Exact dimer ground states of a spin-(½, ½, 2, 2) chain with two dimers per cell

Each cell n ∈ ℤ has spins aₙ, bₙ, cₙ and dₙ of lengths ½, ½, 2 and 2 (ħ = 1), in that order. With Tₙ = aₙ + bₙ and Uₙ = cₙ + dₙ,

H = D + λV, D = Σₙ [0.5 Tₙ² + Uₙ²], V = Σₙ [bₙ·Uₙ + 2 cₙ₊₁·Uₙ].

Singlets on these dimers have energy 0. Bracket the range −λ₋ ≤ λ ≤ λ₊ in which no state is lower.

Bounds are rounded outwards (lower ones down, upper ones up), but values after ≈ are rounded to the nearest. Percentages come from the printed bounds.

If C is a spin, or a sum of spins, outside a dimer of total spin T, and has length at most ℓ, then −r T²/2 ≤ C·T ≤ ℓ T²/2, with r = 1 for ℓ = ½ and ℓ + 1 otherwise, the triplet being the worst case. H ≥ 0 as long as each dimer's term in D pays for its terms in λV.

For λ > 0, the terms of V, grouped by dimer, obey (bₙ + cₙ₊₁)·Uₙ + cₙ₊₁·Uₙ ≥ −(7/2 + 3) Uₙ²/2, so λ₊ ≥ 4/13.

Any state with ⟨λV⟩ < 0 wins once |λ| > ⟨D⟩/|⟨V⟩|. Trial states that gained little or nothing are left out. As a product state that repeats every two cells, couple b₁ + c₂ (spin 5/2) with d₁ to total spin ½, pointing down, so that ⟨b₁·d₁⟩ = −7/5, ⟨d₁·c₂⟩ = −28/5, ⟨bᶻ₁⟩ = −7/30, ⟨cᶻ₂⟩ = −14/15 and ⟨dᶻ₁⟩ = 2/3; likewise b₂ + c₃ with d₂, pointing up; point a₁ up and a₂ down. Per cell this has ⟨D⟩ = 1249/90 and ⟨V⟩ = −364/25, so λ₊ ≤ 6245/6552 ≈ 0.9531. The best state of a finite run, with singlets elsewhere, gives λ₊ ≤ 0.6030 on c₁…d₂ (total spin 1) and 0.5767 on a₁…d₂ (1). Matrix-product states of bond dimension χ give λ₊ ≤ 3.0210/5.2617 ≤ 0.5742 (χ = 4), 1.7766/3.6911 ≤ 0.4814 (χ = 8), 1.3391/3.0409 ≤ 0.4404 (χ = 16) and 1.3704/3.1362 ≤ 0.437 (χ = 32). Sharing each term among its copies in a cluster, equally or optimally, gives these lower bounds on λ₊:

best cluster tried of each length | equal shares | optimized | short of 0.437 by | time
c₁…d₂ | 0.302 | 0.339 | 22% | 0.1 s
c₁…a₃ | 0.302 | 0.339 | 22% | 0.5 s
a₁…d₂ | 0.300 | 0.340 | 22% | 3 s

So 0.34 ≤ λ₊ ≤ 0.437. The lower bound comes from the row a₁…d₂, and the upper from the state with χ = 32, by separate certificates that are not printed.

For λ < 0, the terms of −V, grouped by dimer, obey −(bₙ + cₙ₊₁)·Uₙ − cₙ₊₁·Uₙ ≥ −(5/2 + 2) Uₙ²/2, so λ₋ ≥ 4/9.

As a product state that repeats every cell, point a₁ up and b₁, c₁, d₁ down. Per cell this has ⟨D⟩ = 41/2 and ⟨V⟩ = 18, so λ₋ ≤ 41/36 ≈ 1.1389. Finite runs give λ₋ ≤ 0.7321 on c₁…d₂ (total spin 1) and 0.6962 on a₁…d₂ (1). Matrix-product states give λ₋ ≤ 3.6196/5.2799 ≤ 0.6856 (χ = 4), 1.8555/3.1426 ≤ 0.5905 (χ = 8), 1.2885/2.2757 ≤ 0.5662 (χ = 16) and 1.3188/2.3548 ≤ 0.5601 (χ = 32). Clusters give these lower bounds on λ₋:

best cluster tried of each length | equal shares | optimized | short of 0.5601 by | time
c₁…d₂ | 0.366 | 0.483 | 14% | 0.1 s
c₁…a₃ | 0.366 | 0.483 | 14% | 0.5 s
a₁…d₂ | 0.362 | 0.483 | 14% | 2 s

So 0.483 ≤ λ₋ ≤ 0.5601. The lower bound comes from the row c₁…d₂, and the upper from the state with χ = 32, by separate certificates that are not printed.